What an optimal T2′ certificate looks like

Example 1: aminocarbene with its N–C–H3 angle at 140°, in def2-SVP

Aminocarbene (CH₃N, SMILES [CH]N), with its N–C–H3 angle set to 140°. Its nuclei are fixed at these points, in Å:
C −0.261 −0.699 0
N 0.257 0.488 0
H3 −1.255 −1.192 0
H4 −0.239 1.387 0
H5 1.266 0.577 0
We keep 12 electrons in 41 localized RHF/def2-SVP orbitals, and freeze 4 core electrons. Filled in Hartree–Fock: 1 = sp(C), 2 = σ(C–N), 3 = πz(C–N), 4 = σ(C–H3), 5 = σ(N–H4), 6 = σ(N–H5). Empty: 7 = σ*(C–N), 8 = πz*(C–N), 9 = σ*(C–H3), 10 = σ*(N–H4), 11 = σ*(N–H5). Outer (empty, and beyond the valence shells): 12–20 = s, px, py, pz, dxy, dyz, dz², dxz, dx²−y² on C; 21–29 = s, px, py, pz, dxy, dyz, dz², dxz, dx²−y² on N; 30–33 = s, px, py, pz on H3; 34–37 = s, px, py, pz on H4; 38–41 = s, px, py, pz on H5.

H is the Hamiltonian in these orbitals, defined by its integrals rounded to doubles, and E₀ is its lowest singlet energy, in this finite basis and not the continuum. Energies are in millihartree, measured from the Hartree–Fock energy, rounded to −93.87834 hartree. Hartree–Fock means the solution that our iterations reach, which need not be the lowest. Bounds are proved, rounding errors included, and other numbers are only computed. The bounds are rounded outwards, and the windows between them come from the printed numbers. A solve can stop short of its optimum, usually by under 0.1 millihartree, so two solves of the same program can differ slightly.

A lower bound L comes from a semidefinite program that writes H − L as a sum of squares, plus terms that vanish at this electron number and spin. The P, Q and G conditions supply the squares O†O in which O is a sum of terms a_p a_q (P), of terms a†_p a†_q (Q), or of terms a†_p a_q and a constant (G). The T2′ condition supplies (C + u)†(C + u) + (C + v)(C + v)†, whose three-body parts cancel. Here C is a sum of cubic terms a†_p a_q a_r, and u and v are sums of single annihilators. We use the doublet part of T2′, in which C has spin ½ and is a sum of terms E_pq a_r, where E_pq = a†_p↑ a_q↑ + a†_p↓ a_q↓. The dual program minimizes the energy over one- and two-electron density matrices that give the vanishing terms a zero mean and no allowed square a negative one. No real state need have these relaxed density matrices. A square's mean is a quadratic form in its coefficients, so each condition says that this form's matrix has no negative eigenvalue. To write it, we normal-order the terms with respect to Hartree–Fock, and count distinct products of spin-orbital operators as orthonormal.

An upper bound comes from a trial state, for which we try two or more choices of orbitals and starting point, suggested by a rough solve with T2′, and keep the most promising. Apart from the bound, we compute the state's second-order perturbation correction, from a random sample of its terms if there are too many to sum. After the rough solve, each solve starts near the trial state's density matrices or from an earlier solution, so a relaxed value that hardly affects the lower bound can stay too close to the trial state's.

A selected-CI trial state of about 1.8 million determinants in localized orbitals gives E₀ ≤ −321.1, and second-order perturbation theory would lower its energy by 4.6. P, Q and G give E₀ ≥ −416.6, so the window between the bounds is 95.5 wide. Adding T2′ gives E₀ ≥ −328.5, a window of 7.4.

Where the energy is. The pair energy of two occupied orbitals is the mean of the terms of H that move an electron from each into the empty orbitals.
pair (a selection) | in the trial state | relaxed, with P, Q and G | relaxed, with T2′ too
2,2: σ(C–N), σ(C–N) | −18.5 | −29.1 | −19.1
2,3: σ(C–N), πz(C–N) | −27.5 | −34.7 | −28.3
3,3: πz(C–N), πz(C–N) | −22.7 | −28.2 | −23.2
3,6: πz(C–N), σ(N–H5) | −20.8 | −26.1 | −21.5
4,4: σ(C–H3), σ(C–H3) | −28.3 | −36.0 | −29.0
5,5: σ(N–H4), σ(N–H4) | −26.9 | −36.1 | −27.5
6,6: σ(N–H5), σ(N–H5) | −26.6 | −35.8 | −27.2

Where the slack is. The certificate isn't unique, since a conserved quantity such as N̂ times an annihilator can be moved between C and u and v. We move all of those out of C, which makes its coefficients traceless. A block's weight is the sum of its squared coefficients, its rank counts its orthogonal squares that weigh over 1 millihartree, and its slack is the mean of its squares in the trial state. The slacks add up to the window, apart from rounding. A spin multiplet of squares counts once in the rank, and in full in the weight. With T2′, the ranks can depend on how many squares our solver starts with, and need not be what the optimum requires. With P, Q and G alone:
block | rank | weight | slack
singlet P | 635 | 82000 | 15.85
triplet P | 536 | 160000 | 12.81
singlet Q | 11 | 1200 | 3.93
triplet Q | 1 | 100 | 0.79
singlet G | 213 | 75000 | 44.76
triplet G | 125 | 39000 | 17.23
With T2′:
block | rank | weight | slack
singlet P | 255 | 25000 | 0.14
triplet P | 212 | 28000 | 0.03
singlet Q | 1 | 8.5 | 0.00
triplet Q | 0 | under 1 | 0.00
singlet G | 21 | 4500 | 0.76
triplet G | 7 | 97 | 0.00
T2′ | 49 | 110000 | 6.37

Dressed annihilators. The Hartree–Fock state is annihilated by a_s if s is empty and by a†_s if s is filled. So call a_s the leading term of s, in u if s is empty and in v if it is filled. Let Z be the Gram matrix of the T2′ squares' coefficients, shared equally between the two spins, and let W be its block on the leading terms. Column s of Z W⁻¹ defines a square τ_s with the coefficient 1 on the leading term of s and 0 on the other leading terms. Here W is nearly singular, so in forming the τ_s we don't count the leading term of 8. With no repulsion, W could be f − μ on the empty orbitals and μ − f on the filled ones, for the Fock matrix f and a Fermi level μ. The table compares them, for the valence orbitals and one outer orbital of each type. It then gives, in thousandths, the trial state's mean of the leading term's square alone (n_s or 1 − n_s, for one spin), its mean of τ_s, and the mean of τ_s at the relaxed density matrices of P, Q and G, where a negative value is a violation. We start the solver with each W_ss near |f_ss − μ|. We stop it once the bound has settled, so a W_ss that hardly affects the bound can still be well off its optimal value.
orbital (a selection) | f_ss | W_ss | leading term alone | τ_s | τ_s, relaxed
1 sp(C) | −338 | 97 | 28.7 | 1.75 | 40.7
2 σ(C–N) | −1003 | 675 | 15.7 | 0.42 | −11.2
3 πz(C–N) | −489 | 248 | 33.3 | 0.90 | −19.4
4 σ(C–H3) | −682 | 425 | 18.8 | 0.42 | −5.8
5 σ(N–H4) | −833 | 562 | 17.2 | 0.40 | −8.0
6 σ(N–H5) | −839 | 568 | 16.8 | 0.40 | −9.0
7 σ*(C–N) | 856 | 571 | 12.7 | 0.27 | −5.0
8 πz*(C–N) | 242 | 33 | 33.6 | – | –
9 σ*(C–H3) | 631 | 409 | 11.7 | 0.24 | −2.0
10 σ*(N–H4) | 568 | 341 | 14.0 | 0.44 | −1.9
11 σ*(N–H5) | 574 | 339 | 11.4 | 0.36 | 0.2
12 outer s(C) | 658 | 500 | 3.0 | 0.10 | −0.3
13 outer px(C) | 885 | 705 | 3.8 | 0.10 | −0.2
16 outer dxy(C) | 2668 | 2337 | 1.6 | 0.05 | −0.8
21 outer s(N) | 1250 | 1028 | 1.3 | 0.07 | −0.4
22 outer px(N) | 1358 | 1139 | 1.6 | 0.07 | −0.3
25 outer dxy(N) | 3129 | 2758 | 1.7 | 0.05 | −0.9
30 outer s(H3) | 543 | 375 | 1.2 | 0.09 | 0.4
31 outer px(H3) | 2525 | 2145 | 0.6 | 0.02 | −0.1

Off the diagonal:
orbitals (a selection) | f_st | W_st
2,6 (occupied) | −156 | 134
2,5 (occupied) | −148 | 127
5,6 (occupied) | −148 | 127
1,4 (occupied) | −95 | 82
28,41 (empty) | −453 | −424
21,27 (empty) | −446 | −420
16,31 (empty) | −434 | −414
16,29 (empty) | 433 | 412

Double excitations. If the state has the amplitude t on the excitation i↑ j↓ → a↑ b↓, then to first order τ_a needs the term −t E_bj a_i and τ_i the term t E_jb a_a, in order to vanish on it. First-order perturbation theory with the diagonal of f gives t = −(ai|bj)/Δ, where Δ = f_aa + f_bb − f_ii − f_jj. The trial state's counterpart is ⟨a†_a↑ a†_b↓ a_j↓ a_i↑⟩.
i,j → a,b (a selection) | (ai|bj) | Δ | first-order t | trial state | coefficient in τ_a | in τ_i
1,1 → 8,8: sp(C), sp(C) → πz*(C–N), πz*(C–N) | 45 | 1160 | −0.039 | −0.087 | – | −0.140
1,1 → 12,12: sp(C), sp(C) → outer s(C), outer s(C) | 36 | 1992 | −0.018 | −0.021 | 0.025 | −0.007
1,1 → 13,13: sp(C), sp(C) → outer px(C), outer px(C) | 51 | 2446 | −0.021 | −0.026 | 0.028 | −0.011
1,1 → 14,14: sp(C), sp(C) → outer py(C), outer py(C) | 54 | 2166 | −0.025 | −0.029 | 0.034 | −0.010
2,2 → 7,7: σ(C–N), σ(C–N) → σ*(C–N), σ*(C–N) | 160 | 3718 | −0.043 | −0.049 | 0.050 | −0.046
2,3 → 7,8: σ(C–N), πz(C–N) → σ*(C–N), πz*(C–N) | 97 | 2590 | −0.037 | −0.042 | 0.043 | −0.039
3,1 → 8,10: πz(C–N), sp(C) → πz*(C–N), σ*(N–H4) | 22 | 1637 | −0.013 | −0.024 | – | −0.018
3,3 → 8,8: πz(C–N), πz(C–N) → πz*(C–N), πz*(C–N) | 102 | 1462 | −0.070 | −0.093 | – | −0.099
3,3 → 8,24: πz(C–N), πz(C–N) → πz*(C–N), outer pz(N) | 47 | 2245 | −0.021 | −0.020 | – | −0.016
3,3 → 24,24: πz(C–N), πz(C–N) → outer pz(N), outer pz(N) | 92 | 3028 | −0.030 | −0.028 | 0.037 | −0.020
3,5 → 8,10: πz(C–N), σ(N–H4) → πz*(C–N), σ*(N–H4) | −46 | 2132 | 0.022 | 0.020 | – | 0.022
3,6 → 8,11: πz(C–N), σ(N–H5) → πz*(C–N), σ*(N–H5) | −46 | 2144 | 0.021 | 0.021 | – | 0.023
4,1 → 9,14: σ(C–H3), sp(C) → σ*(C–H3), outer py(C) | 43 | 2396 | −0.018 | −0.020 | 0.023 | −0.018
4,4 → 8,8: σ(C–H3), σ(C–H3) → πz*(C–N), πz*(C–N) | 40 | 1848 | −0.022 | −0.025 | – | −0.034
4,4 → 9,9: σ(C–H3), σ(C–H3) → σ*(C–H3), σ*(C–H3) | 153 | 2626 | −0.058 | −0.079 | 0.075 | −0.065
4,4 → 30,30: σ(C–H3), σ(C–H3) → outer s(H3), outer s(H3) | 43 | 2450 | −0.018 | −0.019 | 0.022 | −0.016
4,4 → 33,33: σ(C–H3), σ(C–H3) → outer pz(H3), outer pz(H3) | 87 | 5094 | −0.017 | −0.020 | 0.021 | −0.014
5,3 → 10,24: σ(N–H4), πz(C–N) → σ*(N–H4), outer pz(N) | −67 | 2915 | 0.023 | 0.022 | −0.024 | 0.021
5,5 → 10,10: σ(N–H4), σ(N–H4) → σ*(N–H4), σ*(N–H4) | 166 | 2802 | −0.059 | −0.075 | 0.065 | −0.069
5,6 → 10,11: σ(N–H4), σ(N–H5) → σ*(N–H4), σ*(N–H5) | 57 | 2814 | −0.020 | −0.019 | 0.018 | −0.017
6,3 → 11,24: σ(N–H5), πz(C–N) → σ*(N–H5), outer pz(N) | −66 | 2927 | 0.023 | 0.021 | −0.024 | 0.019
6,6 → 11,11: σ(N–H5), σ(N–H5) → σ*(N–H5), σ*(N–H5) | 165 | 2826 | −0.058 | −0.073 | 0.069 | −0.064
6,6 → 41,41: σ(N–H5), σ(N–H5) → outer pz(H5), outer pz(H5) | 80 | 5418 | −0.015 | −0.017 | 0.018 | −0.013

Other terms. These are the largest coefficients of E_pq a_r in some of the τ_s. Before each we give the integral (sr|pq), to which its product with a†_s contributes.

τ_4, led by σ(C–H3):
p,q,r | (sr|pq) | coefficient
33,33,4: outer pz(H3), outer pz(H3), σ(C–H3) | 648 | −0.24
32,32,4: outer py(H3), outer py(H3), σ(C–H3) | 654 | −0.22
31,31,4: outer px(H3), outer px(H3), σ(C–H3) | 657 | −0.19
9,9,4: σ*(C–H3), σ*(C–H3), σ(C–H3) | 640 | −0.15
33,33,9: outer pz(H3), outer pz(H3), σ*(C–H3) | −120 | 0.15
32,32,9: outer py(H3), outer py(H3), σ*(C–H3) | −114 | 0.13
30,30,4: outer s(H3), outer s(H3), σ(C–H3) | 386 | −0.12
30,9,9: outer s(H3), σ*(C–H3), σ*(C–H3) | −28 | 0.12

τ_7, led by σ*(C–N):
p,q,r | (sr|pq) | coefficient
7,2,2: σ*(C–N), σ(C–N), σ(C–N) | 160 | 0.05
4,4,1: σ(C–H3), σ(C–H3), sp(C) | −43 | −0.05
1,1,2: sp(C), sp(C), σ(C–N) | 80 | 0.04
7,2,27: σ*(C–N), σ(C–N), outer dz²(N) | 8 | −0.04
8,3,2: πz*(C–N), πz(C–N), σ(C–N) | 97 | 0.04
4,4,2: σ(C–H3), σ(C–H3), σ(C–N) | 80 | 0.04
9,9,1: σ*(C–H3), σ*(C–H3), sp(C) | −31 | −0.04
32,9,32: outer py(H3), σ*(C–H3), outer py(H3) | 10 | 0.04

How the squares rebuild H. The term a†_s↑ a†_p↓ a_q↓ a_r↑ has the coefficient (sr|pq) in H. The T2′ squares supply it through products of a cubic term with a single operator from u or v, which can carry any of the four indices, and through products of two cubic terms. Up to rounding, the parts in each row add up to the integral.
integral (a selection) | value | single s | single r | single p | single q | two cubic terms | P | Q and G
(2,3|2,3) | 69 | 22 | 8 | 22 | 8 | 7 | 1 | 4
(2,3|2,26) | −53 | −9 | −1 | −10 | −26 | −2 | 0 | −4
(2,3|27,3) | 58 | 6 | 3 | 34 | 2 | 3 | 0 | 10
(5,10|5,10) | 166 | 38 | 27 | 38 | 27 | 10 | 12 | 13
(5,10|36,10) | 81 | 2 | 1 | 11 | 3 | 27 | 18 | 19
(6,11|6,11) | 165 | 36 | 29 | 36 | 29 | 10 | 13 | 13
(6,11|39,11) | 92 | −9 | 3 | 10 | 10 | 32 | 22 | 24
(10,36|10,36) | 101 | −1 | 32 | −1 | 32 | −2 | 40 | 1
(11,39|11,39) | 112 | −1 | 39 | −1 | 39 | −2 | 37 | 1

Example 2: the molecule C₃H₅N (SMILES C1=NCC1) with its C1–N bond stretched to 1.50 Å, in the valence orbitals of 6-31G

The definitions and methods carry over from above, with every symbol now referring to this example.

The molecule C₃H₅N (SMILES C1=NCC1, with its heavy atoms numbered from the left), with its C1–N bond stretched from 1.28 to 1.50 Å. Its nuclei are fixed at these points, in Å:
C1 −0.022 −0.674 −0.828
N 0.148 −0.94 0.637
C3 0.041 0.502 0.862
C4 −0.134 0.789 −0.636
H5 −0.038 −1.383 −1.626
H6 −0.815 0.755 1.491
H7 0.945 0.913 1.316
H8 0.661 1.374 −1.101
H9 −1.096 1.216 −0.927
We keep 22 electrons in 21 localized RHF/6-31G valence orbitals, freeze 8 core electrons and leave out everything beyond the span of the intrinsic atomic orbitals (built on a minimal ANO-RCC basis). Filled in Hartree–Fock: 1 = σ(C1–N), 2 = π(C1–N), 3 = σ(C1–C4), 4 = σ(C1–H5), 5 = sp(N), 6 = σ(N–C3), 7 = σ(C3–C4), 8 = σ(C3–H6), 9 = σ(C3–H7), 10 = σ(C4–H8), 11 = σ(C4–H9). Empty: 12 = σ*(C1–N), 13 = π*(C1–N), 14 = σ*(C1–C4), 15 = σ*(C1–H5), 16 = σ*(N–C3), 17 = σ*(C3–C4), 18 = σ*(C3–H6), 19 = σ*(C3–H7), 20 = σ*(C4–H8), 21 = σ*(C4–H9).

Energies are in millihartree, measured from the Hartree–Fock energy, rounded to −170.76128 hartree.

A selected-CI trial state of about 1 million determinants in localized orbitals gives E₀ ≤ −295.7, and second-order perturbation theory would lower its energy by 0.96. P, Q and G give E₀ ≥ −403.6, so the window between the bounds is 107.9 wide. Adding T2′ gives E₀ ≥ −300.1, a window of 4.4.

Where the energy is.
pair (a selection) | in the trial state | relaxed, with P, Q and G | relaxed, with T2′ too
1,1: σ(C1–N), σ(C1–N) | −16.2 | −19.7 | −16.5
1,2: σ(C1–N), π(C1–N) | −28.8 | −32.8 | −29.4
2,2: π(C1–N), π(C1–N) | −34.5 | −35.8 | −34.4
4,4: σ(C1–H5), σ(C1–H5) | −14.4 | −19.9 | −14.6
6,6: σ(N–C3), σ(N–C3) | −15.9 | −20.0 | −16.1
8,8: σ(C3–H6), σ(C3–H6) | −14.9 | −19.6 | −15.0
11,11: σ(C4–H9), σ(C4–H9) | −14.7 | −19.2 | −14.8

Where the slack is. With P, Q and G alone:
block | rank | weight | slack
singlet P | 37 | 1200 | 3.78
triplet P | 11 | 2800 | 4.91
singlet Q | 54 | 3400 | 10.57
triplet Q | 19 | 2000 | 5.23
singlet G | 117 | 21000 | 64.51
triplet G | 62 | 6900 | 18.83
With T2′:
block | rank | weight | slack
singlet P | 10 | 790 | 0.06
triplet P | 0 | under 1 | 0.00
singlet Q | 12 | 1600 | 0.10
triplet Q | 0 | under 1 | 0.00
singlet G | 11 | 2100 | 0.82
triplet G | 2 | 7.1 | 0.00
T2′ | 21 | 20000 | 3.39

Dressed annihilators.
orbital | f_ss | W_ss | leading term alone | τ_s | τ_s, relaxed
1 σ(C1–N) | −785 | 443 | 20.6 | 0.32 | −5.5
2 π(C1–N) | −384 | 129 | 66.4 | 0.77 | −10.2
3 σ(C1–C4) | −776 | 440 | 13.5 | 0.27 | −9.9
4 σ(C1–H5) | −754 | 454 | 10.9 | 0.15 | −6.4
5 sp(N) | −598 | 242 | 5.3 | 0.33 | 0.4
6 σ(N–C3) | −811 | 469 | 15.6 | 0.26 | −6.9
7 σ(C3–C4) | −708 | 386 | 14.8 | 0.27 | −9.3
8 σ(C3–H6) | −678 | 398 | 11.9 | 0.18 | −6.0
9 σ(C3–H7) | −678 | 398 | 11.9 | 0.18 | −6.0
10 σ(C4–H8) | −684 | 404 | 11.7 | 0.18 | −6.3
11 σ(C4–H9) | −684 | 403 | 11.7 | 0.18 | −6.3
12 σ*(C1–N) | 532 | 387 | 23.1 | 0.40 | −10.5
13 π*(C1–N) | 176 | 101 | 68.5 | 1.23 | −12.0
14 σ*(C1–C4) | 621 | 476 | 13.3 | 0.23 | −8.7
15 σ*(C1–H5) | 652 | 545 | 10.6 | 0.13 | −6.0
16 σ*(N–C3) | 570 | 416 | 17.4 | 0.29 | −10.3
17 σ*(C3–C4) | 568 | 429 | 14.9 | 0.24 | −8.3
18 σ*(C3–H6) | 635 | 527 | 11.5 | 0.13 | −5.3
19 σ*(C3–H7) | 635 | 527 | 11.5 | 0.13 | −5.3
20 σ*(C4–H8) | 625 | 520 | 11.8 | 0.14 | −4.8
21 σ*(C4–H9) | 624 | 519 | 11.8 | 0.14 | −4.8

Off the diagonal:
orbitals (a selection) | f_st | W_st
1,6 (occupied) | −196 | 168
5,6 (occupied) | −178 | 160
1,5 (occupied) | −169 | 151
3,7 (occupied) | −147 | 126
14,15 (empty) | −113 | −94
12,17 (empty) | 110 | 98
14,16 (empty) | −103 | −92
13,20 (empty) | −72 | −60

Double excitations.
i,j → a,b (a selection) | (ai|bj) | Δ | first-order t | trial state | coefficient in τ_a | in τ_i
1,1 → 12,12: σ(C1–N), σ(C1–N) → σ*(C1–N), σ*(C1–N) | 175 | 2634 | −0.066 | −0.088 | 0.082 | −0.092
1,2 → 12,13: σ(C1–N), π(C1–N) → σ*(C1–N), π*(C1–N) | 130 | 1877 | −0.069 | −0.071 | 0.078 | −0.088
1,3 → 12,14: σ(C1–N), σ(C1–C4) → σ*(C1–N), σ*(C1–C4) | 43 | 2714 | −0.016 | −0.020 | 0.019 | −0.021
1,6 → 12,16: σ(C1–N), σ(N–C3) → σ*(C1–N), σ*(N–C3) | −65 | 2698 | 0.024 | 0.027 | −0.026 | 0.029
2,1 → 12,13: π(C1–N), σ(C1–N) → σ*(C1–N), π*(C1–N) | 23 | 1877 | −0.012 | −0.033 | 0.022 | −0.031
2,2 → 13,13: π(C1–N), π(C1–N) → π*(C1–N), π*(C1–N) | 159 | 1120 | −0.142 | −0.209 | 0.208 | −0.214
2,2 → 13,21: π(C1–N), π(C1–N) → π*(C1–N), σ*(C4–H9) | −10 | 1568 | 0.006 | 0.019 | −0.017 | 0.022
2,3 → 13,14: π(C1–N), σ(C1–C4) → π*(C1–N), σ*(C1–C4) | 42 | 1957 | −0.021 | −0.025 | 0.027 | −0.027
2,4 → 13,15: π(C1–N), σ(C1–H5) → π*(C1–N), σ*(C1–H5) | 37 | 1966 | −0.019 | −0.020 | 0.019 | −0.021
2,6 → 13,16: π(C1–N), σ(N–C3) → π*(C1–N), σ*(N–C3) | −63 | 1941 | 0.032 | 0.032 | −0.035 | 0.035
3,3 → 14,14: σ(C1–C4), σ(C1–C4) → σ*(C1–C4), σ*(C1–C4) | 153 | 2794 | −0.055 | −0.077 | 0.072 | −0.069
3,7 → 14,17: σ(C1–C4), σ(C3–C4) → σ*(C1–C4), σ*(C3–C4) | 45 | 2673 | −0.017 | −0.023 | 0.022 | −0.021
4,2 → 13,15: σ(C1–H5), π(C1–N) → π*(C1–N), σ*(C1–H5) | 15 | 1966 | −0.008 | −0.020 | 0.018 | −0.015
4,4 → 15,15: σ(C1–H5), σ(C1–H5) → σ*(C1–H5), σ*(C1–H5) | 157 | 2812 | −0.056 | −0.083 | 0.068 | −0.065
5,5 → 12,12: sp(N), sp(N) → σ*(C1–N), σ*(C1–N) | 43 | 2260 | −0.019 | −0.023 | 0.027 | −0.027
5,5 → 13,13: sp(N), sp(N) → π*(C1–N), π*(C1–N) | 47 | 1548 | −0.030 | −0.031 | 0.031 | −0.034
5,5 → 16,16: sp(N), sp(N) → σ*(N–C3), σ*(N–C3) | 40 | 2336 | −0.017 | −0.022 | 0.024 | −0.023
6,7 → 16,17: σ(N–C3), σ(C3–C4) → σ*(N–C3), σ*(C3–C4) | −43 | 2657 | 0.016 | 0.023 | −0.022 | 0.022
7,7 → 17,17: σ(C3–C4), σ(C3–C4) → σ*(C3–C4), σ*(C3–C4) | 154 | 2552 | −0.060 | −0.086 | 0.080 | −0.078
7,8 → 17,18: σ(C3–C4), σ(C3–H6) → σ*(C3–C4), σ*(C3–H6) | 43 | 2589 | −0.017 | −0.019 | 0.018 | −0.018
7,11 → 17,21: σ(C3–C4), σ(C4–H9) → σ*(C3–C4), σ*(C4–H9) | −42 | 2584 | 0.016 | 0.019 | −0.018 | 0.017
8,8 → 18,18: σ(C3–H6), σ(C3–H6) → σ*(C3–H6), σ*(C3–H6) | 158 | 2626 | −0.060 | −0.089 | 0.076 | −0.071

Other terms.

τ_2, led by π(C1–N):
p,q,r | (sr|pq) | coefficient
5,5,13: sp(N), sp(N), π*(C1–N) | −180 | 0.27
2,13,13: π(C1–N), π*(C1–N), π*(C1–N) | 159 | −0.21
4,4,13: σ(C1–H5), σ(C1–H5), π*(C1–N) | 121 | −0.21
15,15,13: σ*(C1–H5), σ*(C1–H5), π*(C1–N) | 112 | −0.19
6,6,13: σ(N–C3), σ(N–C3), π*(C1–N) | −131 | 0.19
16,16,13: σ*(N–C3), σ*(N–C3), π*(C1–N) | −122 | 0.18
3,3,13: σ(C1–C4), σ(C1–C4), π*(C1–N) | 102 | −0.16
14,14,13: σ*(C1–C4), σ*(C1–C4), π*(C1–N) | 97 | −0.15

τ_12, led by σ*(C1–N):
p,q,r | (sr|pq) | coefficient
5,5,1: sp(N), sp(N), σ(C1–N) | −154 | −0.10
1,1,12: σ(C1–N), σ(C1–N), σ*(C1–N) | 653 | 0.10
2,13,1: π(C1–N), π*(C1–N), σ(C1–N) | 130 | 0.09
12,1,1: σ*(C1–N), σ(C1–N), σ(C1–N) | 175 | 0.08
4,4,1: σ(C1–H5), σ(C1–H5), σ(C1–N) | 105 | 0.08
13,2,1: π*(C1–N), π(C1–N), σ(C1–N) | 130 | 0.08
6,6,1: σ(N–C3), σ(N–C3), σ(C1–N) | −116 | −0.08
15,15,1: σ*(C1–H5), σ*(C1–H5), σ(C1–N) | 104 | 0.08

τ_13, led by π*(C1–N):
p,q,r | (sr|pq) | coefficient
5,5,2: sp(N), sp(N), π(C1–N) | −180 | −0.33
5,2,5: sp(N), π(C1–N), sp(N) | −45 | −0.24
4,4,2: σ(C1–H5), σ(C1–H5), π(C1–N) | 121 | 0.22
2,13,2: π(C1–N), π*(C1–N), π(C1–N) | 159 | 0.21
13,2,2: π*(C1–N), π(C1–N), π(C1–N) | 159 | 0.21
6,6,2: σ(N–C3), σ(N–C3), π(C1–N) | −131 | −0.21
15,15,2: σ*(C1–H5), σ*(C1–H5), π(C1–N) | 112 | 0.19
16,16,2: σ*(N–C3), σ*(N–C3), π(C1–N) | −122 | −0.19

τ_16, led by σ*(N–C3):
p,q,r | (sr|pq) | coefficient
5,5,6: sp(N), sp(N), σ(N–C3) | 152 | 0.11
1,1,6: σ(C1–N), σ(C1–N), σ(N–C3) | 110 | 0.09
12,12,6: σ*(C1–N), σ*(C1–N), σ(N–C3) | 116 | 0.09
9,9,6: σ(C3–H7), σ(C3–H7), σ(N–C3) | −94 | −0.09
8,8,6: σ(C3–H6), σ(C3–H6), σ(N–C3) | −94 | −0.09
18,18,6: σ*(C3–H6), σ*(C3–H6), σ(N–C3) | −98 | −0.09
19,19,6: σ*(C3–H7), σ*(C3–H7), σ(N–C3) | −98 | −0.09
16,6,6: σ*(N–C3), σ(N–C3), σ(N–C3) | 172 | 0.08

How the squares rebuild H.
integral (a selection) | value | single s | single r | single p | single q | two cubic terms | P | Q and G
(1,2|1,2) | 48 | 12 | 1 | 12 | 1 | 6 | 0 | 15
(1,2|12,13) | 36 | 11 | 2 | 13 | 5 | 5 | 0 | 1
(1,5|12,5) | −28 | 1 | −5 | −8 | −4 | 1 | 0 | −13
(1,12|1,12) | 175 | 36 | 32 | 36 | 32 | −11 | 1 | 51
(2,5|2,5) | 45 | −2 | 4 | −2 | 4 | −8 | 0 | 48
(2,5|13,5) | −45 | 1 | −10 | −7 | −11 | 0 | 0 | −20
(6,16|6,16) | 172 | 35 | 33 | 35 | 33 | −10 | 2 | 45
(12,13|12,13) | 34 | 11 | 2 | 11 | 2 | 4 | 4 | 1